Ring puckering of 3,3-dichlorooxetane

Let x measure the puckering of the four-membered ring in 3,3-dichlorooxetane (SMILES ClC1(Cl)COC1), as mass-weighted distance from planarity along a relaxed path, in units of 2 √u Å. In cm⁻¹, on the whole line,

H = −4.21 d²/dx² + V, V = −328.6x² + 272.3x⁴ + 50.2x⁶.

V was fitted to MP2/def2-TZVP energies for |x| ≤ 1.2 (rms error under 0.5 cm⁻¹); the rounded numbers define H. Bound the lowest even and odd levels, E₀ and E₁, and their difference δ. All claims are about this model, not about experiment.

Bounds, including derived ones and any figure marked "at most", are rounded outwards (lower ones down, upper ones up). Widths, ratios and the percentage come from the printed numbers.

V has minima of −90.20 at x = ±0.726, with harmonic quantum 111.7. A tangent to V as a function of x² is an oscillator that lies under it:

V ≈ −92.18 + 3.75061x² + (325.71 + 50.2x²)(x² − 0.532)².

Dropping the last term gives E₀ ≥ −88.3, from −92.18 + √(4.21·3.75061). That falls short of the best upper bound below by 96% of the zero-point energy, 47.70. The tangent at x² = 0.57 gives E₁ ≥ −73.0, from −107.06 + 3√(4.21·30.7519).

Bazley and Fox keep part of what was dropped: R² ≥ RPR for any projector P. For that take

V = −1108.3264 + 928.296x² + (432.94 + 50.2x²)(x² − 1.6)².

Its oscillator has states |n⟩ at −1108.3264 + 62.5150(2n + 1), and R = x² − 1.6 has ⟨n|R|n⟩ = 0.03367(2n + 1) − 1.6 and ⟨n + 2|R|n⟩ = 0.03367√((n + 1)(n + 2)). The rest of V is 432.94R² + 50.2(xR)². With P on the first N states of a given parity (in the last square, on x times those), only finitely many levels move. For N = 1, R|0⟩ = −1.566|0⟩ + 0.04762|2⟩ and xR|1⟩ = −0.2751|0⟩ − 0.3628|2⟩ + 0.03027|4⟩, so the even block is

[20.15, −27.28, −0.42; −27.28, −788.16, −0.55; −0.42, −0.55, −545.65],

with lowest eigenvalue at least −789.1; the first unmoved even level is −295.6. The smaller of the two bounds E₀, and is still below the tangent bound. Upper ends in the table are Ritz values in the same N + 2 states.

N | E₀ | E₁ | δ | width/final δ | time
1 | [−790, −24] | [−666, −20] | [−642, 770] | 260 | 7 ms
2 | [−537, −36] | [−415, −33] | [−379, 504] | 160 | 7 ms
4 | [−66, −42] | [−37.80, −37.03] | [4, 29] | 4.6 | 10 ms
6 | [−42.592, −42.498] | [−37.086, −37.042] | [5.41, 5.55] | 0.026 | 9 ms
8 | [−42.50001, −42.49965] | [−37.04295, −37.04251] | [5.45670, 5.45750] | 0.00015 | 10 ms
10 | [−42.4996689, −42.4996663] | [−37.0425238, −37.0425189] | [5.4571425, 5.4571500] | 1.4×10⁻⁶ | 10 ms

The two brackets separate at N = 4. At N = 4 the lower bound on E₀ is off by at most 24 and the upper one by at most 0.50. The last row also gives E₂ in [25.614997, 25.615009] and E₃ in [70.227969, 70.228004]. Since E₀ < V(0) = 0, the ground state of 3,3-dichlorooxetane dips at planarity; the higher eigenvalues of the last row's matrices show that exactly 2 levels lie below the barrier. The splitting is 163.60 to 163.61 GHz. E₃ − E₂ is 8.2 times δ. The semiclassical estimate 111.7·exp(−1.506)/√(eπ) = 8.48, with the barrier integral at the harmonic level, is 1.55 times δ.

With the same V and other masses, and R chosen afresh for each:

change | kinetic coefficient | N | E₀ | δ | lower end/5.4571425
D for H throughout | 3.61 | 10 | [−45.0024, −45.0023] | [3.8023, 3.8024] | 0.697
T for H throughout | 3.17 | 10 | [−47.1211, −47.1210] | [2.7317, 2.7318] | 0.501

Gaps and ratios use the printed bounds unless stated. Intermediate decimals and uncertified values are each rounded from full precision. The final bounds are the row N = 10, and the worked block is the row N = 1.